Two bosons and an impurity in a one-dimensional trap

Two identical bosons A of mass 6 and an atom B of mass 1 move on a continuous line, each in a harmonic trap with ħ = ω = 1. Pairs repel by gδ(x − x′), with g(AA) = 0.5 and g(AB) = 2. E is the second level of even parity of the internal motion, without the centre of mass's ½.

Bounds are rounded outwards (lower ones down, upper ones up). Gaps come from the printed numbers.

In mass-scaled coordinates this is a plane oscillator, where a pair of reduced mass μ makes a δ line of strength γ = g√μ: 0.5√3 = 0.86603 for AA and 2√(6/7) = 1.8516 for AB. Each ordering fills a wedge of angle φ, with cos²φ = 3 × (6/7)/6² = 1/14 (74.50°) for AAB and cos²φ = (6/7) × (6/7)/1² = 36/49 (31.00°) for ABA. Free levels are 1, 3, 3, 5, 5, 5, 7, 7, …, and hard cores on all three pairs give 3 + 180°/74.50° in AAB, so 3 ≤ E ≤ 5.417.

In the free states with (2, 0) and (0, 2) quanta along and across AA, √π V = 0.86603 × [[1, 0], [0, 1/2]] + 2 × 1.8516 × [[171/392, 39/392], [39/392, 339/392]] ≈ [[2.481, 0.368], [0.368, 3.636]], with eigenvalues 2.374 and 3.743, so first order estimates 3 + 2.374/√π = 4.339.

Weinstein weakens each line by letting it act on only n Hermite modes. With G their free resolvent, each negative eigenvalue of 1/γ + G(ε) is a level lifted above ε. Take ε = 3.2 and the mode exp(−x²/2), which leaves 2.7 for the motion across. On one line G = Γ(−1.1)/2Γ(−0.6) = −1.3139. Between lines √π G = Σⱼ C(2j, j) 4⁻ʲ cos²ʲφ/(2j + 1 − ε):
AA and AB: −1/2.2 − (1/28)/0.2 + (3/1568)/1.8 + 0.000114/3.8 + 7.12×10⁻⁶/5.8 + …, so the whole series gives G = −0.3566
AB and the other AB: −1/2.2 − (18/49)/0.2 + (486/2401)/1.8 + 0.124/3.8 + 0.0797/5.8 + …, so G = −1.1943.
On AA and the normalized sum of the AB modes (whose coupling to AA gains √2), 1/γ + G = [[1.1547 − 1.3139, −0.5043], [−0.5043, 0.5401 − 1.3139 − 1.1943]], with eigenvalues −2.10 and −0.028. Of three free levels under 3.2, one can stay, so E ≥ 3.2. At 3.25, [[0.133, −0.468], [−0.468, −1.461]] lifts one of three, too few.

Rayleigh–Ritz with polynomials in each wedge's polar coordinates gives upper bounds. Gaps are relative to the shift from 3, about 1.09.
n | trial functions | lower | upper | gap | time
1 | hard cores | 3.20 | 5.42 | 204% | 40 ms
2 | 15 | 3.97 | 4.22 | 23% | 50 ms
4 | 45 | 4.083 | 4.094 | 1.0% | 60 ms
8 | 91 | 4.0912 | 4.0936 | 0.22% | 90 ms
16 | 191 | 4.09292 | 4.09358 | 0.061% | 0.21 s
32 | 305 | 4.09337 | 4.09358 | 0.019% | 0.55 s
So 4.09337 ≤ E ≤ 4.09358. Eight modes give 3.733 without AA (whose trial ⟨V⟩ is 0.254) and 3.224 without AB (whose trial ⟨V⟩ is 0.443).

The same methods enclose the other low levels of this symmetry.
level | free | bounds (lower at n = 8) | all cores hard
lowest | 1 | [2.2604, 2.2615] | 1 + 180°/74.50° ≈ 3.416 in AAB
third | 3 | [4.22007, 4.22055] | 1 + 360°/74.50° ≈ 5.832 in AAB
fourth | 5 | [5.489410, 5.489448] | 1 + 180°/31.00° ≈ 6.806 in ABA
fifth | 5 | [5.9760, 5.9800] | 5 + 180°/74.50° ≈ 7.416 in AAB
sixth | 5 | [6.1516, 6.1528] | 3 + 360°/74.50° ≈ 7.832 in AAB

Scaling all couplings:
g(AA), g(AB) | lower at n = 16 | upper
0.05, 0.2 | 3.1337780 | 3.1337795
0.25, 1 | 3.63507 | 3.63521
1, 4 | 4.5293 | 4.5305
5, 20 | 5.17566 | 5.17618